Self-gravitating matter in 2D: 20 fermions (10 up, 10 down)

In the 2D continuum, with ħ = G = m = 1, 20 fermions (10 up, 10 down) have H = Σ pᵢ²/2 − Σ 1/rᵢⱼ, with 190 pairs. Bound the lowest energy E at zero total momentum.

Final and intermediate bounds are rounded outwards (lower ones down, upper ones up). Gaps come from the printed bounds.

1. Pairs. Since Σ pᵢ² = Σ (pᵢ − pⱼ)²/20, H is 1/10 of a sum over pairs of −∇² − 10/r, whose lowest even and odd levels are −100 and −100/9. Ignoring the Pauli principle, E ≥ −19·100 = −1900.
The swaps of internal states sum to at least the total content (column − row) of the Young diagram with rows 10, 10, which is 45 + 35 = 80. So on average at least 135 pairs are odd in space, and E ≥ −(1/10)(55·100 + 135·(100/9)) = −700.

2. Each particle as a nucleus. Following Lévy-Leblond, H = Σᵢ Σⱼ (pⱼ²/38 − 1/(2rᵢⱼ)) over j ≠ i. For each i the other 19 are independent fermions with levels −19/(8n²), where n = 1/2, 3/2, 5/2, … has 1, 3, 5, … orbitals.
For 20 choices of i they fill the shells as 2, 6, 10, 1, and Σ 1/n² = 2/(1/4) + 6/(9/4) + 10/(25/4) + 1/(49/4) = 9076/735.
So E ≥ −(19/8)·(20·(9076/735)) = −86222/147 ≥ −586.6.

3. A determinant. Fill the unit oscillator's orbitals, labelled by right and left circular quanta: (0,0) (1,0) (0,1) (2,0) (1,1) (0,2) (3,0) (2,1) (1,2) (0,3) for both spins. The pair distribution follows from the form factors ⟨a|e^(ik·r)|b⟩, quoted without e^(−x/2), where x = k²/2. Each mode contributes the Laguerre polynomial Lₙ(y) on the diagonal, and the squared modulus (m!/n!)y^(n−m)[Lₘ^(n−m)(y)]² between m < n quanta, with y = x/2.
The diagonal form factors sum to 20 − 20x + 5x² − x³/3, whose square is 400 − 800x + 600x² − 640x³/3 + 115x⁴/3 − 10x⁵/3 + x⁶/9.
Exchange removes the sum of all squared moduli, 10 + 10x² − 5x³ + 25x⁴/12 − x⁵/3 + x⁶/36 (each spin).
Halving the rest, Σ⟨e^(ik·rᵢⱼ)⟩ = (190 − 400x + 290x² − 305x³/3 + 205x⁴/12 − 4x⁵/3 + x⁶/36)e^(−x). By Fourier transformation, xʲe^(−x) adds to ⟨rˢ⟩ the Gaussian's value times (−s/2)(1 − s/2)…(j − 1 − s/2).
In Σ⟨1/rᵢⱼ⟩ the powers of x count as 1, 1/2, 3/4, 15/8, … times √(π/2), which gives (190 − 200 + 435/2 − 1525/8 + 7175/64 − 315/8 + 1155/256)·√(π/2) ≥ 117.96.
No particle can lose a quantum, so the centre of mass is in its ground state, and the relative motion has the oscillator energy 40 + 19 = 59, half of it kinetic.
The best dilation gives E ≤ −117.96²/118 ≤ −117.9. Jensen's inequality with Σ⟨rᵢⱼ²⟩ = 1180 would have given only −190³/(1180·118) ≤ −49.2.

Result: −586.6 ≤ E ≤ −117.9. Relative to the trial state's total binding, 117.9, the gaps are 1512% (pairs), 494% (even and odd pairs) and 398% (Lévy-Leblond). As bosons in one Gaussian, the 20 would reach −(190·√(π/2))²/38 ≤ −1492.2, so the Pauli principle costs at least 905.6.

Second case. With ħ = G = m = 1, 20 fermions with 7, 7 and 6 in three internal states have H = Σ pᵢ²/2 − Σ 1/rᵢⱼ, with 190 pairs.

1. Pairs. Since Σ pᵢ² = Σ (pᵢ − pⱼ)²/20, H is 1/10 of a sum over pairs of −∇² − 10/r, whose lowest even and odd levels are −100 and −100/9. Ignoring the Pauli principle, E ≥ −19·100 = −1900.
The swaps of internal states sum to at least the total content (column − row) of the Young diagram with rows 7, 7, 6, which is 21 + 14 + 3 = 38. So on average at least 114 pairs are odd in space, and E ≥ −(1/10)(76·100 + 114·(100/9)) = −2660/3 ≥ −886.7.

2. Each particle as a nucleus. Following Lévy-Leblond, H = Σᵢ Σⱼ (pⱼ²/38 − 1/(2rᵢⱼ)) over j ≠ i. For each i the other 19 are independent fermions with levels −19/(8n²), where n = 1/2, 3/2, 5/2, … has 1, 3, 5, … orbitals.
For 20 choices of i they fill the shells as 3, 9, 7, and Σ 1/n² = 3/(1/4) + 9/(9/4) + 7/(25/4) = 17.12.
So E ≥ −(19/8)·(20·17.12) = −813.2.

3. A determinant. Fill the unit oscillator's orbitals, labelled by right and left circular quanta: (0,0) (1,0) (0,1) (2,0) (1,1) (0,2) (2,1) for two internal states; (0,0) (1,0) (0,1) (2,0) (1,1) (0,2) for one internal state.
The diagonal form factors sum to 20 − 15x + 11x²/4 − x³/8, whose square is 400 − 600x + 335x² − 175x³/2 + 181x⁴/16 − 11x⁵/16 + x⁶/64.
Exchange removes the sum of all squared moduli, 7 + 15x²/4 − x³/2 + 13x⁴/64 − x⁵/64 + x⁶/256 (each of two internal states) and 6 + 4x² − x³ + x⁴/4 (one internal state).
Halving the rest, Σ⟨e^(ik·rᵢⱼ)⟩ = (190 − 300x + 647x²/4 − 171x³/4 + 341x⁴/64 − 21x⁵/64 + x⁶/256)e^(−x).
In Σ⟨1/rᵢⱼ⟩ the powers of x count as 1, 1/2, 3/4, 15/8, … times √(π/2), which gives (190 − 150 + 1941/16 − 2565/32 + 35805/1024 − 19845/2048 + 10395/16384)·√(π/2) ≥ 134.18.
No particle can lose a quantum, so the centre of mass is in its ground state, and the relative motion has the oscillator energy 30 + 19 = 49, half of it kinetic.
The best dilation gives E ≤ −134.18²/98 ≤ −183.7. Jensen's inequality with Σ⟨rᵢⱼ²⟩ = 980 would have given only −190³/(980·98) ≤ −71.4.

Result: −813.2 ≤ E ≤ −183.7. Relative to the trial state's total binding, 183.7, the gaps are 934% (pairs), 383% (even and odd pairs) and 343% (Lévy-Leblond). As bosons in one Gaussian, the 20 would reach −(190·√(π/2))²/38 ≤ −1492.2, so the Pauli principle costs at least 679.